Single positivity conditions for spinless fermions on a graph of six sites and seven bonds

The c are fermion operators, and n = c†c. There are N particles. Enclose the lowest eigenvalue E₀ of
  (a) H = 4n₁n₂ + 4n₁n₃ + 4n₂n₄ + 4n₃n₅ + 4n₄n₅ + 4n₄n₆ + 4n₅n₆ + (c†₁c₂ + c†₁c₃ − c†₂c₄ − c†₃c₅ − c†₄c₅ − c†₄c₆ − c†₅c₆ + h.c.); N = 2
  (b) H = 8n₁n₂ + 8n₁n₃ + 8n₂n₄ + 4n₃n₅ + 4n₄n₅ + 8n₄n₆ + 8n₅n₆ − (c†₁c₂ + c†₁c₃ − c†₂c₄ + c†₃c₅ + c†₄c₅ + c†₄c₆ − c†₅c₆ + h.c.); N = 2

Bounds are rounded outwards (lower ones down, upper ones up). Percentages come from the rounded numbers as printed.

(a) H is unchanged by complex conjugation and the site permutation (2 3)(4 5). Average the ground state over the group that these generate, and write ≃ between operators that then have equal means. Then H ≃ 4c†₁c₂ − 4c†₂c₄ − 2c†₄c₅ − 4c†₄c₆ + 8n₁n₂ + 8n₂n₄ + 4n₄n₅ + 8n₄n₆. The aim is to write this as a constant plus positive multiples of operators P with ⟨P⟩ ≥ 0. Below, |A|² is A†A. The standard conditions D, Q and G are A†A for A made of cc, c†c† and c†c, while T1 and T2 are A†A + AA† for ccc and c†cc.

With inequalities on single sites and bonds, the operators are
  P₁ = 2 − Σn ≃ 2 − n₁ − 2n₂ − 2n₄ − n₆ (mean 0)
  P₂ = n₁n₂ (D)
  P₃ = |n₁(1 − n₂) + c†₁c₂|² = n₁ + n₂ − 2n₁n₂ + (c†₁c₂ + h.c.) ≃ n₁ + n₂ + 2c†₁c₂ − 2n₁n₂
  P₄ = n₂n₄ (D)
  P₅ = |n₂(1 − n₄) − c†₂c₄|² = n₂ + n₄ − 2n₂n₄ − (c†₂c₄ + h.c.) ≃ n₂ + n₄ − 2c†₂c₄ − 2n₂n₄
  P₆ = n₄n₅ (D)
  P₇ = (1 − n₄)(1 − n₅) = 1 − n₄ − n₅ + n₄n₅ ≃ 1 − 2n₄ + n₄n₅ (Q)
  P₈ = |n₄(1 − n₅) − c†₄c₅|² = n₄ + n₅ − 2n₄n₅ − (c†₄c₅ + h.c.) ≃ 2n₄ − 2c†₄c₅ − 2n₄n₅
  P₉ = n₄n₆ (D)
  P₁₀ = |n₄(1 − n₆) − c†₄c₆|² = n₄ + n₆ − 2n₄n₆ − (c†₄c₆ + h.c.) ≃ n₄ + n₆ − 2c†₄c₆ − 2n₄n₆
Then H ≃ 2P₁ + 12P₂ + 2P₃ + 12P₄ + 2P₅ + 5P₆ + P₇ + P₈ + 12P₉ + 2P₁₀ − 5, so E₀ ≥ −5.

Allowing triangles too, the new operators are
  P₁₁ = |n₄(1 − n₆) − 2c†₄c₆|² = n₄ + 4n₆ − 5n₄n₆ − (2c†₄c₆ + h.c.) ≃ n₄ + 4n₆ − 4c†₄c₆ − 5n₄n₆
  P₁₂ = |c†₄ + c†₅ + c†₆|² = 3 − n₄ − n₅ − n₆ − (c†₄c₅ + c†₄c₆ + c†₅c₆ + h.c.) ≃ 3 − 2n₄ − n₆ − 2c†₄c₅ − 4c†₄c₆
Then 15H ≃ 30P₁ + 180P₂ + 30P₃ + 180P₄ + 30P₅ + 82P₆ + 11P₈ + 170P₉ + 10P₁₀ + 6P₁₁ + 4P₁₂ − 72, so E₀ ≥ −24/5 = −4.8.

For an upper bound, take the state (unnormalized; a ket lists its sites' occupations, and its own creation operators stand in the order of those sites):
  |110000⟩ + |101000⟩ + 6|100100⟩ + 6|100010⟩ + 6|100001⟩ − 2|010100⟩ − 4|010010⟩ − 4|010001⟩ − 4|001100⟩ − 2|001010⟩ − 4|001001⟩ on sites 1, 2, 3, 4, 5 and 6, with ⟨c†₁c₂⟩ = ⟨c†₁c₃⟩ = −30/91, ⟨c†₂c₄⟩ = ⟨c†₃c₅⟩ = 3/91, ⟨c†₄c₅⟩ = 2/7, ⟨c†₄c₆⟩ = ⟨c†₅c₆⟩ = 30/91, ⟨n₁n₂⟩ = ⟨n₁n₃⟩ = 1/182, ⟨n₂n₄⟩ = ⟨n₃n₅⟩ = 2/91, ⟨n₄n₅⟩ = ⟨n₄n₆⟩ = ⟨n₅n₆⟩ = 0
This gives 4·(−30/91) − 4·(3/91) − 2·(2/7) − 4·(30/91) = −304/91 from the hopping and 8·(1/182) + 8·(2/91) = 20/91 from the interaction. So ⟨H⟩ = −284/91 ≤ −3.1208.

Hence −4.8 ≤ E₀ ≤ −3.1208, a gap of 50% of the energy that the trial state gains by hopping (3.341). Numerically (uncertified) E₀ ≈ −3.1553, so the lower bound has 98% of the slack.

(b) H is unchanged by complex conjugation. Average the ground state over the group that this generates, and write ≃ between operators that then have equal means. Then H ≃ −2c†₁c₂ − 2c†₁c₃ + 2c†₂c₄ − 2c†₃c₅ − 2c†₄c₅ − 2c†₄c₆ + 2c†₅c₆ + 8n₁n₂ + 8n₁n₃ + 8n₂n₄ + 4n₃n₅ + 4n₄n₅ + 8n₄n₆ + 8n₅n₆.

With inequalities on single sites and bonds, the operators are
  P₁ = 2 − Σn (mean 0)
  P₂ = n₁n₂ (D)
  P₃ = |n₁(1 − n₂) − c†₁c₂|² = n₁ + n₂ − 2n₁n₂ − (c†₁c₂ + h.c.) ≃ n₁ + n₂ − 2c†₁c₂ − 2n₁n₂
  P₄ = n₁n₃ (D)
  P₅ = |n₁(1 − n₃) − c†₁c₃|² = n₁ + n₃ − 2n₁n₃ − (c†₁c₃ + h.c.) ≃ n₁ + n₃ − 2c†₁c₃ − 2n₁n₃
  P₆ = n₂n₄ (D)
  P₇ = |n₂(1 − n₄) + c†₂c₄|² = n₂ + n₄ − 2n₂n₄ + (c†₂c₄ + h.c.) ≃ n₂ + n₄ + 2c†₂c₄ − 2n₂n₄
  P₈ = n₃n₅ (D)
  P₉ = |n₃(1 − n₅) − c†₃c₅|² = n₃ + n₅ − 2n₃n₅ − (c†₃c₅ + h.c.) ≃ n₃ + n₅ − 2c†₃c₅ − 2n₃n₅
  P₁₀ = n₄n₅ (D)
  P₁₁ = (1 − n₄)(1 − n₅) = 1 − n₄ − n₅ + n₄n₅ (Q)
  P₁₂ = |n₄(1 − n₅) − c†₄c₅|² = n₄ + n₅ − 2n₄n₅ − (c†₄c₅ + h.c.) ≃ n₄ + n₅ − 2c†₄c₅ − 2n₄n₅
  P₁₃ = n₄n₆ (D)
  P₁₄ = |n₄(1 − n₆) − c†₄c₆|² = n₄ + n₆ − 2n₄n₆ − (c†₄c₆ + h.c.) ≃ n₄ + n₆ − 2c†₄c₆ − 2n₄n₆
  P₁₅ = n₅n₆ (D)
  P₁₆ = |n₅(1 − n₆) + c†₅c₆|² = n₅ + n₆ − 2n₅n₆ + (c†₅c₆ + h.c.) ≃ n₅ + n₆ + 2c†₅c₆ − 2n₅n₆
Then H ≃ 2P₁ + 10P₂ + P₃ + 10P₄ + P₅ + 10P₆ + P₇ + 6P₈ + P₉ + 5P₁₀ + P₁₁ + P₁₂ + 10P₁₃ + P₁₄ + 10P₁₅ + P₁₆ − 5, so E₀ ≥ −5.

Allowing triangles too, the new operators are
  P₁₇ = n₆
  P₁₈ = |c₄ − c₅ − c₆|² = n₄ + n₅ + n₆ − (c†₄c₅ + c†₄c₆ − c†₅c₆ + h.c.) ≃ n₄ + n₅ + n₆ − 2c†₄c₅ − 2c†₄c₆ + 2c†₅c₆
Then H ≃ 2P₁ + 10P₂ + P₃ + 10P₄ + P₅ + 10P₆ + P₇ + 6P₈ + P₉ + 4P₁₀ + 8P₁₃ + 8P₁₅ + P₁₇ + P₁₈ − 4, so E₀ ≥ −4.

For an upper bound, take the state:
  |110000⟩ − |101000⟩ − 5|100100⟩ − 5|100010⟩ − 5|011000⟩ − |010100⟩ − 6|010010⟩ + 2|010001⟩ − 6|001100⟩ − |001010⟩ − 2|001001⟩ + 2|000110⟩ on sites 1, 2, 3, 4, 5 and 6, with ⟨c†₁c₂⟩ = ⟨c†₁c₃⟩ = 40/163, ⟨c†₂c₄⟩ = −47/163, ⟨c†₃c₅⟩ = 47/163, ⟨c†₄c₅⟩ = 37/163, ⟨c†₄c₆⟩ = 10/163, ⟨c†₅c₆⟩ = −10/163, ⟨n₁n₂⟩ = ⟨n₁n₃⟩ = ⟨n₂n₄⟩ = ⟨n₃n₅⟩ = 1/163, ⟨n₄n₅⟩ = 4/163, ⟨n₄n₆⟩ = ⟨n₅n₆⟩ = 0
This gives −4·(40/163) + 2·(−47/163) − 2·(47/163) − 2·(37/163) − 2·(10/163) + 2·(−10/163) = −462/163 from the hopping and 28·(1/163) + 4·(4/163) = 44/163 from the interaction. So ⟨H⟩ = −418/163 ≤ −2.5644.

Hence −4 ≤ E₀ ≤ −2.5644, a gap of 51% of the energy that the trial state gains by hopping (2.834). Numerically E₀ ≈ −2.5962, so the lower bound has 98% of the slack.